A Delsarte–Yudin test of the axes through an eigenspace embedding of the point graph of a generalized hexagon of order (4, 1) as a ground state of 1/(r² + 2) on ℝP¹⁹

N = 105 undirected axes in ℝ²⁰ act as classical particles. Two at an angle θ have the distance r = sin θ. The energy E sums 1/(r² + 2) over all 5460 pairs, and E₀ is its minimum. The candidate is the axes through the vertices of the point graph of a generalized hexagon of order (4, 1), which is distance-regular with intersection array {8, 4, 4; 1, 1, 2}, projected on the eigenspace 1 of its adjacency matrix and normalized.

Bounds are rounded outwards (lower ones down, upper ones up). Unlike other decimals, differences from a bound (also as percentages) use its printed value.

A vertex has 8, 32, 64 others at graph distances 1, 2, 3. The eigenvalue equation for the inner products t_i at distance i reads 8t₁ = 1, 1 + 3t₁ + 4t₂ = t₁, t₁ + 3t₂ + 4t₃ = t₂, so they are 1/8, −5/16, 1/8. Their squares sum to 21/4 over all vertices, which confirms the dimension 105/(21/4) = 20. For axes these inner products are squared.

With t = cos²θ, a pair has f(t) = 1/(3 − t). The zonal polynomials of ℝP¹⁹ are P₁ = (20t − 1)/19, P₂ = (176t² − 44t + 1)/133, P₃ = (5824t³ − 3120t² + 360t − 5)/3059, … Decimals are calculated from unrounded values, and then rounded.
t | partners n | f | P₁ | P₂ | P₃
1/64 | 72 | 64/191 | −11/304 | 13/4864 | −67/1789952
25/256 | 32 | 256/743 | 61/1216 | −947/77824 | 0.0019044
So E/N = ½ Σ n f = 2494208/141913. The candidate's structure factors S_k = 1 + Σ n P_k are S₁ = 0, S₂ = 1953/2432, S₃ = 1.0582, so it's a 1-design. Any configuration's S_k are sums of squares, and for h = Σ c_k P_k,
2E/N = 105c₀ − h(1) + Σ n (f − h) + Σ_(k≥1) c_k S_k.
A bound needs h ≤ f and c₁, c₂, … ≥ 0.

Interpolating f at its own 1/64, 1/64, 25/256, 25/256 gives Newton coefficients 64/191, 4096/36481, 0.038685157, 0.013328937, and h = 0.33915994 + 0.11524983 P₁ + 0.033331218 P₂ + 0.007000896 P₃. It proves E₀/N ≥ 17.55852, and misses the candidate by (c₂S₂ + c₃S₃)/2 ≈ 0.0171.

With S₁ = 0 the 104 partners have the mean t = 17/416, so Jensen's inequality suggests a tangent nearby. At t = 1/24, f = 24/71 and f′ = 576/5041, so the tangent is h = 8544/25205 + (2736/25205) P₁. The slack f − h = (576/5041)(t − 1/24)²/(3 − t) is nonnegative on [0, 1). Hence E₀/N ≥ (105c₀ − h(1))/2 = (105 × 8544/25205 − 2256/5041)/2, and
17.57270 ≤ E₀/N ≤ 17.57562.

These bounds differ by 0.00292, which is 4.8% of the 0.0607 saved over random positions. Of the slack, 32.1% comes from t = 1/64 and 67.9% from t = 25/256. The candidate is not a ground state: numerical descent reaches a verified E/N ≤ 17.57353, which is below the candidate's E/N by 0.00208, or 71% of the gap. So 17.57270 ≤ E₀/N ≤ 17.57353.